Moment hierarchy for the mixed-spin (1/2, 1) Heisenberg model on the triangular kagome lattice, J = (1, 0.3)

Spins 1/2 (A sites) and 1 (B sites) sit on the infinite triangular kagome lattice (a kagome lattice with a small triangle set into each triangle). Its 2D cell has nine sites (A1 to A3, B1 to B6), and B5(0,−1) is B5 shifted by (0,−1) cells. Each cell's 18 bonds form two symmetry classes:
class 1, J₁ = 1: A1–B1, A1–B3, A1–B5(0,−1), A1–B6(0,−1), A2–B1, A2–B2, A2–B4, A2–B5, A3–B2, A3–B3, A3–B4(−1,0), A3–B6(−1,0) (making a connected net)
class 2, J₂ = 0.3: B1–B2, B1–B3, B2–B3, B4–B5, B4–B6, B5–B6 (making triangles)
H = Σ J Sᵢ·Sⱼ counts each bond once, with ħ = 1. Bound the ground-state energy per site, e.

Bounds and proved ranges are rounded outwards (lower ends down, upper ends up). Gaps and percentages come from the printed numbers.

Let c₁, c₂ be the means of ⟨S·S⟩ over each class. Then e = (4/3)c₁ + 0.2 c₂. Squares give a first bound. Their four-spin terms cancel by S×S = iS, and an unbonded pair is given its extreme S·S.
Let S be A1's spin, and L₁ the sum over B1, B3, B5(0,−1), B6(0,−1). For U = −4.1 S − 0.5 L₁ + iS×L₁ and V = 2.1 + S·L₁,
  0 ≤ U†·U + V² = 17.0175 + 14.5 S·L₁ + L₁².
On average S·L₁ = 4c₁ and L₁² ≤ 16 + 4c₂, so 58c₁ + 4c₂ ≥ −33.0175.
Let S be B1's spin, and L₁ the sum over A1, A2 and L₂ the sum over B2, B3. For U = −2.5 S − 0.9 L₁ − L₂ + iS×(0.9 L₁ + L₂) and V = 2.5 + S·(0.9 L₁ + L₂),
  0 ≤ U†·U + V² = 18.75 + 11.07 S·L₁ + 12S·L₂ + 2.43 L₁² + 5.4 L₁·L₂ + 3L₂².
On average S·L₁ = 2c₁, S·L₂ = 2c₂, L₁² ≤ 2, L₁·L₂ ≤ 1 + 2c₁ and L₂² = 4 + 2c₂, so 32.94 c₁ + 30c₂ ≥ −41.01.
Multiplying by 0.02078 and 0.003897 and adding gives e ≥ −0.84592 + R, with the remainder R = −0.00028 c₁ − 0.00003 c₂ (rounded away from zero). Since c₁ ≤ 1/2 and c₂ ≤ 1, R ≥ −0.00017. So e ≥ −0.8461.

Any state bounds e from above. These repeat a unit along the given cell vectors, perhaps with commuting or disjoint gates on top, so that interval arithmetic can evaluate them on the infinite lattice.
optimized unit | repeated by | e ≤
nine unentangled spins | (1,0) (0,1) | −0.4777
nine spins with 18 commuting gates exp(−iθSᶻSᶻ), one a bond, in local axes | (1,0) (0,1) | −0.6260
one 10-site and one 8-site cluster | (1,0) (1,−2) | −0.6063
one 10-site and one 8-site cluster joined by three 3-site and one 2-site gate | (1,0) (1,−2) | −0.6411

The matrix ⟨P†Q⟩ over any list of operators is positive semidefinite in every state. A ground state averaged over symmetries keeps its energy, so entries can be equated under translations and 12 point operations, and many vanish or coincide by spin symmetries and time reversal. Optimizing over the remaining entries, or moments, is a semidefinite program, whose dual certificate is verified in interval arithmetic. Lists are centred on A1 and B1, with 1 included, and reach is the sum of an operator's sites' distances from the centre, in bonds. For example, with A1, B1, B3 as sites 0 to 2, the matrix's real part, summed over components, includes
P \ Q | S₀ | S₁ | S₂ | iS₀×S₁ | iS₀×S₂
S₀ | 3/4 | c₁ | c₁ | −c₁ | −c₁
S₁ | c₁ | 2 | c₂ | c₁ | 0
S₂ | c₁ | c₂ | 2 | 0 | c₁
iS₀×S₁ | −c₁ | c₁ | 0 | 1 − (1/2)c₁ | (1/2)c₂
iS₀×S₂ | −c₁ | 0 | c₁ | (1/2)c₂ | 1 − (1/2)c₁

rung | operators added (how many at each centre) | moments | e ≥ | relative gap to −0.6411 | uncertified c₁, c₂ | seconds
1 | Sᵢ to reach 1 (5+5) | 6 | −1.2330 | 92% | −1.22, 2.00 | <0.1
2 | Sᵢ to reach 5 (47+45) | 86 | −1.2330 | 92% | −1.22, 2.00 | <0.1
3 | Sᵢ·Sⱼ on bonds to reach 6 (30+30) | 174 | −0.7674 | 20% | −0.48, −0.64 | <0.1
4 | Sᵢ×Sⱼ on bonds to reach 7 (46+42) | 441 | −0.7163 | 12% | −0.45, −0.57 | 0.2
5 | rank-2 SᵢSⱼ on bonds to reach 6 (30+30) | 441 | −0.7163 | 12% | −0.45, −0.57 | 0.2
6 | products of spins two steps apart to reach 3 (42+42) | 827 | −0.7013 | 9.4% | −0.44, −0.56 | 1
7 | three-spin products to reach 3 (56+56) | 1375 | −0.6853 | 6.9% | −0.46, −0.39 | 2
8 | Sᵢ·Sⱼ on bonds to reach 10 (78+78); Sᵢ×Sⱼ on bonds to reach 9 (70+68); rank-2 SᵢSⱼ on bonds to reach 9 (70+68); products of spins two steps apart to reach 8 (216+204); three-spin products to reach 8 (200+200) | 6898 | −0.6835 | 6.6% | −0.46, −0.37 | 93
Rank 2 is the symmetric traceless part of the tensor product, and pairs two steps apart get all three products. Three-spin products live on connected triples, as Sᵢ(Sⱼ·Sₖ) and Sᵢ·(Sⱼ×Sₖ). The levels of a bond require c₁ ≥ −1, but rungs 1 and 2 have −1.22 and −1.22. Rung 3 has −0.48.

Starting from rung 7's −0.6853, each group of operators is either dropped or extended by one shell, and the extensions' gains were used to choose rung 8:
operators | e ≥ if dropped | next reach (how many) | moments | e ≥ if extended
Sᵢ | −0.6917 | 6 (69+66) | 1617 | −0.6853
Sᵢ·Sⱼ on bonds | −0.6882 | 7 (46+42) | 1464 | −0.6853
Sᵢ×Sⱼ on bonds | −0.6908 | 8 (54+48) | 1457 | −0.6853
rank-2 SᵢSⱼ on bonds | −0.6853 | 7 (46+42) | 1464 | −0.6853
products of spins two steps apart | −0.6900 | 4 (72+72) | 1595 | −0.6850
three-spin products | −0.7013 | 4 (80+84) | 1739 | −0.6845
Dropping three-spin products costs most, 0.016 or 36% of that rung's gap. Of the extensions that were run, that of three-spin products gains most, 0.0008 or 1.8% of that rung's gap. Adding Sᵢ·Sⱼ on bonds gained 0.4656 at first, but only 0.0029 of that is lost by dropping them now.

Rung 8 raises the −0.8461 worked out above to −0.6835, with a separate certificate that isn't printed. So −0.6835 ≤ e ≤ −0.6411, which is 0.1634 to 0.2058 below the unentangled state's −0.4777. Diagonalizing 9 sites with periods (1,0) (0,1) gives an uncertified −0.6557. Minimizing and maximizing a mean under rung 7 and e ≤ −0.6411 bounds it too.
symmetry-averaged mean | rung 8, uncertified | best trial state | proved range
c₁ | −0.457 | −0.509 | −0.602 to −0.353
c₂ | −0.370 | 0.189 | −0.849 to 0.804
S·S on A1–B2 (2 steps) | 0.153 | not run | −0.381 to 0.484
S·S on A1–A2 (2 steps) | 0.063 | not run | −0.142 to 0.217
S·S on A1–B4 (3 steps) | −0.082 | not run | −0.524 to 0.495
S·S on A1–B5 (3 steps) | −0.082 | not run | ≥ −0.523
S·S on A1–B6 (4 steps) | 0.107 | not run | not run

At other values of J₂, rung 7 and a state with commuting gates, its repeating unit and angles chosen afresh for each row, give these bounds, beside the rung's uncertified means:
J₂ | e ≥ | e ≤ | relative gap | c₁ | c₂ | S·S on A1–B2
−0.3 | −1.0149 | −1.0044 | 1.0% | −0.62 | 0.97 | −0.43
−0.1 | −0.8860 | −0.8767 | 1.1% | −0.62 | 0.96 | −0.41
0.1 | −0.7583 | −0.7495 | 1.2% | −0.62 | 0.95 | −0.39
0.5 | −0.7729 | −0.6559 | 18% | −0.39 | −0.75 | 0.38
0.7 | −0.8768 | −0.7416 | 18% | −0.38 | −0.80 | 0.40
1.1 | −1.0951 | −0.9217 | 19% | −0.36 | −0.83 | 0.41